Sturmian bounds for LiHeH₂⁶⁺ as a piece of the body-centred cubic lattice

Nuclei 1–4, of charges 3, 2, 1, 1, are fixed at (0,1,0), (1,0,1), (2,1,0) and (3,2,1), in units of 0.8/√3. An electron in ℝ³, at distances r₁, …, r₄ from them, has H = −½Δ − 3/r₁ − 2/r₂ − 1/r₃ − 1/r₄ in atomic units. We enclose its ground energy E.

Bounds are rounded outwards (lower ones down, upper ones up), and the ratios Mv/v up for E's lower bound and down for its upper one. Gaps and percentages of −E come from the printed bounds.

The point group is C₁, and no two sites are equivalent. The table gives the distances Rᵢⱼ, the potential of the other charges Zⱼ, and ⟨H⟩ (rounded up) in each nucleus's own 1s orbital. Distances, overlaps and matrices are shown rounded, but used unrounded.
site | to 1 | to 2 | to 3 | to 4 | Σ Zⱼ/Rᵢⱼ | 1s energy
1 | 0 | 0.8 | 0.924 | 1.53 | 4.24 | −8.64
2 | 0.8 | 0 | 0.8 | 1.31 | 5.77 | −7.22
3 | 0.924 | 0.8 | 0 | 0.8 | 7.00 | −5.15
4 | 1.53 | 1.31 | 0.8 | 0 | 4.74 | −4.29
Site 1 gives E ≤ −8.64, and merging all 7 units of charge gives E ≥ −24.5.

In the inner product of −½Δ + k²/2, k/rᵢ = Σₙ Pᵢₙ/n, where Pᵢₙ projects on the n² Sturmians of shell n about site i (hydrogen orbitals, all with exponent k). So H ≥ −k²/2 exactly when K = Σ ZᵢPᵢₙ/n is at most k (Birman–Schwinger). Past shell N, replacing 1/n by 1/(N+1) raises K and gives a lower bound on E, while replacing it by 0 gives an upper bound. As Σₙ Pᵢₙ = 1, either leaves a finite matrix.

For N = 1, K ≤ 3.5 + ½Σ ZᵢPᵢ₁, and that sum's nonzero eigenvalues are those of Mᵢⱼ = S(Rᵢⱼ)Zⱼ, with the overlap S(R) = (1+kR)e^(−kR). For a positive v, the top one lies between the least and greatest (Mv)ᵢ/vᵢ (Collatz–Wielandt). At k = 5.1, S(0.8) = 0.086, S(0.924) = 0.051, S(1.31) = 0.0098 and S(1.53) = 0.0036. Here are M and a v:
M | 1 | 2 | 3 | 4 | v | Mv/v
1 | 3 | 0.172 | 0.051 | 0.004 | 2 | 3.114
2 | 0.258 | 2 | 0.086 | 0.010 | 1 | 2.612
3 | 0.154 | 0.172 | 1 | 0.086 | 1 | 1.566
4 | 0.011 | 0.020 | 0.086 | 1 | 1 | 1.127
So K ≤ 3.5 + 3.114/2 ≤ 5.1, and E ≥ −13.005.
For the upper bound, K ≥ Σ ZᵢPᵢ₁. At k = 3.3, S(0.8) = 0.260, S(0.924) = 0.192, S(1.31) = 0.071 and S(1.53) = 0.039. Here are M and a v:
M | 1 | 2 | 3 | 4 | v | Mv/v
1 | 3 | 0.520 | 0.192 | 0.039 | 4 | 3.307
2 | 0.779 | 2 | 0.260 | 0.071 | 2 | 3.688
3 | 0.576 | 0.520 | 1 | 0.260 | 1 | 4.343
4 | 0.116 | 0.143 | 0.260 | 1 | 0 | –
So K reaches 3.307 ≥ 3.3, and E ≤ −5.445.

More shells, with k tuned, give these bounds in interval arithmetic.
N | functions | tail 7/(N+1) | lower | upper | gap/(−E) | time
1 | 4 | 7/2 | −12.7 | −5.7 | 77% | 30 ms
2 | 20 | 7/3 | −10.2 | −7.4 | 31% | 20 ms
3 | 56 | 7/4 | −9.51 | −8.45 | 12% | 20 ms
4 | 120 | 7/5 | −9.31 | −8.80 | 5.6% | 40 ms
6 | 364 | 1 | −9.20 | −9.02 | 2.0% | 0.2 s
8 | 816 | 7/9 | −9.167 | −9.086 | 0.89% | 0.9 s
10 | 1540 | 7/11 | −9.154 | −9.107 | 0.52% | 4.0 s
From N = 6 to 10 the gap falls like N^−2.6. The upper bound passes site 1's −8.64 by N = 4. An uncertified Ritz calculation in 226 Gaussians gives −9.136.

A cut only misprices the weight beyond it. Here, uncertified, are the N = 10 trial state's weights ⟨Pᵢₙ⟩ in percent, the Gaussians' ⟨1/rᵢ⟩ = −∂E/∂Zᵢ, and the same derivative of the N = 2 lower bound.
site | n=1 | 2 | 3 | 4 | 5 | 6 | n>6 | ⟨1/rᵢ⟩ | at N=2
1 | 73.2 | 19.3 | 5.6 | 0.8 | 0.4 | 0.2 | 0.5 | 2.70 | 3.63
2 | 25.6 | 34.7 | 23.7 | 5.9 | 3.5 | 1.7 | 4.9 | 1.68 | 1.81
3 | 9.4 | 30.8 | 35.2 | 11.0 | 4.6 | 2.2 | 6.8 | 1.29 | 1.49
4 | 0.5 | 4.3 | 17.7 | 30.6 | 20.8 | 7.8 | 18.3 | 0.734 | 1.30
So ⟨−½Δ⟩ ≈ −9.136 + 3×2.70 + 2×1.68 + 1.29 + 0.734 ≈ 4.3. Cutting only some sites from 8 shells to 2 drops the lower bound from −9.167 to −9.544 for {4} (4.1% of −E), −9.377 for {2} (2.3%), −9.300 for {3} (1.5%) and −9.201 for {1} (0.37%).

Taking one nucleus away, with the others fixed, releases its repulsion less the rise in E:
removed | N | new E | repulsion lost | net energy released
1 | 12 | [−4.1504, −4.1444] | [12.705, 12.706] | [7.695, 7.750]
2 | 12 | [−6.308, −6.276] | [11.530, 11.531] | [8.652, 8.732]
3 | 12 | [−7.922, −7.893] | [6.997, 6.998] | [5.736, 5.813]
4 | 12 | [−8.420, −8.402] | [4.739, 4.740] | [3.987, 4.053]
Losing nucleus 2 provably releases most among these.